How much frustration a ferromagnet on a six-coordinated tetragonal net survives, J = (−1, J₂, −0.5)

Spins 1/2 sit on an infinite six-coordinated tetragonal net. Its 3D cell has four sites (A1 to A4), and A4(0,−1,−1) is A4 shifted by (0,−1,−1) cells. Each cell's twelve bonds form three symmetry classes:
class 1, J₁ = −1: A1–A2, A1–A4(0,−1,−1), A2–A3(0,−1,1), A3–A4(0,0,1) (making chains)
class 2, J₂ > 0: A1–A1(0,0,1), A2–A2(0,0,1), A3–A3(0,0,1), A4–A4(0,0,1) (making chains)
class 3, J₃ = −0.5: A1–A2(1,0,−1), A1–A4, A2–A3, A3–A4(−1,0,0) (making chains)
H = Σ J Sᵢ·Sⱼ counts each bond once, with ħ = 1. Bound J₂*, the largest J₂ at which the fully polarized state is a ground state.

Bounds are rounded outwards (lower ones down, upper ones up). Gaps and percentages come from the printed bounds.

Let p₁, p₂, p₃ average the singlet projector Π = 1/4 − S·S by class. A cell's energy exceeds the polarized state's by 4p₁ − 4J₂p₂ + 2p₃. Three spins obey aΠ₁₂ + bΠ₂₃ ≥ Π₁₃/(1/a + 1/b) for a, b > 0, like conductances in series. The path A1–A2(1,0,−1)–A3(1,−1,0)–A4(0,−1,0)–A1(0,0,1) spans a class-2 bond. Sharing each ferromagnetic coupling among that path's symmetry copies gives 1/2 to each of its two class-1 bonds and 1/4 to each of its two class-3 bonds. So J₂* ≥ 1/(2 × 2 + 2 × 4) = 1/12.

To test a magnon, tilt the spins by small angles proportional to u = 7, 5, 0, 5 on A1, A2, A3, A4, changing sign with each step along the first, second or third axis. A bond's Π is then proportional to (Δu)², and by class Σ(Δu)² is 2 × 2² + 2 × 5² = 58, 2 × 10² + 14² = 396 and 2 × 2² + 2 × 5² = 58. So J₂* ≤ (58 + 0.5 × 58)/396 = 29/132 < 0.220.

This optimized state lies below the polarized one for J₂ over its entry, by interval arithmetic.
state | J₂* ≤
one magnon, with Bloch phases (180°, 180°, 140°) per cell | 0.141
A search for compact bound states of two, three or four magnons found none that beats one magnon.

Spread the coefficients of 4p₁ − 4J₂p₂ + 2p₃ over a cluster to make an operator W, perhaps with added terms whose weights cancel over equivalent places. If W ≥ 0, then summing its symmetry copies shows that no state lies below the polarized one, so J₂* ≥ J₂. Here are six of 50 clusters tried with tuned weights, each the best trade-off of bound and simplicity in its size range, except V, picked as a weaker contrast:
I, a pentagon: A1, A2, A3, A3(0,0,−1), A4
II, a square with four of its 16 neighbours: A1, A4, A4(0,0,1), A1(0,0,1), A2, A3, A2(1,0,0), A3(1,0,0)
III, a class-2 bond with six of its ten neighbours and three further sites: A1, A1(0,0,1), A4, A2(1,0,0), A3(1,0,0), A4(0,0,1), A2(1,0,−1), A2, A4(0,−1,0), A3, A3(1,−1,0)
IV, a class-2 bond with eight of its ten neighbours and three further sites: A1, A1(0,0,1), A4, A2(1,0,0), A3(1,0,0), A4(0,0,1), A2(1,0,−1), A2, A4(0,−1,0), A2(0,0,1), A4(0,−1,−1), A3, A3(1,−1,0)
V, A1 with its six neighbours and six further sites: A1, A1(0,0,1), A1(0,0,−1), A4, A2(1,0,−1), A2, A4(0,−1,−1), A2(0,0,−1), A4(0,−1,0), A3(0,0,−1), A3(1,−1,0), A3, A3(1,−1,−1)
VI, a square with ten of its 16 neighbours: A1, A4, A4(0,0,1), A1(0,0,1), A2, A3, A2(0,0,1), A3(0,0,−1), A2(1,0,0), A3(1,0,0), A4(0,−1,0), A1(0,1,1), A4(0,−1,−1), A1(0,1,2)
The table has the best J₂ at which a search by Newton's method certified each, to 0.001, with the number of free weights in brackets.
cluster | sites | equal weights | tuned weights | added pair terms | added four-site terms | gap relative to 0.141 | seconds
I | 5 | 0.083 | 0.083 (2) | 0.083 (4) | none free | 41% | <0.1
II | 8 | 0.080 | 0.093 (3) | 0.100 (6) | 0.101 (12) | 28% | 0.5
III | 11 | 0.095 | 0.103 (5) | 0.105 (14) | not run | 26% | 2
IV | 13 | 0.094 | 0.107 (7) | 0.110 (19) | not run | 22% | 7
V | 13 | 0.071 | 0.083 (6) | 0.107 (18) | not run | 24% | 9
VI | 14 | 0.067 | 0.096 (8) | 0.111 (24) | not run | 21% | 24

At J₂ = 0.1, number the sites of III from 1 to 11 and share out these weights evenly:
Π, class 1, total 4: 1.9 over 1–8, 2–9; 2.1 over 6–10, 7–11
Π, class 2, total −0.4: −0.2 over 1–2; −0.2 over 3–6, 4–7
Π, class 3, total 2: 0.6 over 1–3, 2–4; 0.4 over 1–7, 2–6; 0.2 over 3–5, 4–5; 0.8 over 8–10, 9–11
Interval Cholesky factorization proves W ≥ 0.00016 outside the polarized multiplet, where it vanishes, so J₂* ≥ 0.1. The table's 0.103 comes from a separate certificate at that J₂, with the weights tuned to seven decimals.

The best lower bound is the table's entry for VI with added pair terms, whose certificate isn't printed. So 0.111 ≤ J₂* ≤ 0.141. Cluster VI closes 48% of the distance from 1/12 to 0.141. No state tried beats the single magnon's 0.141, but the bounds leave room for one.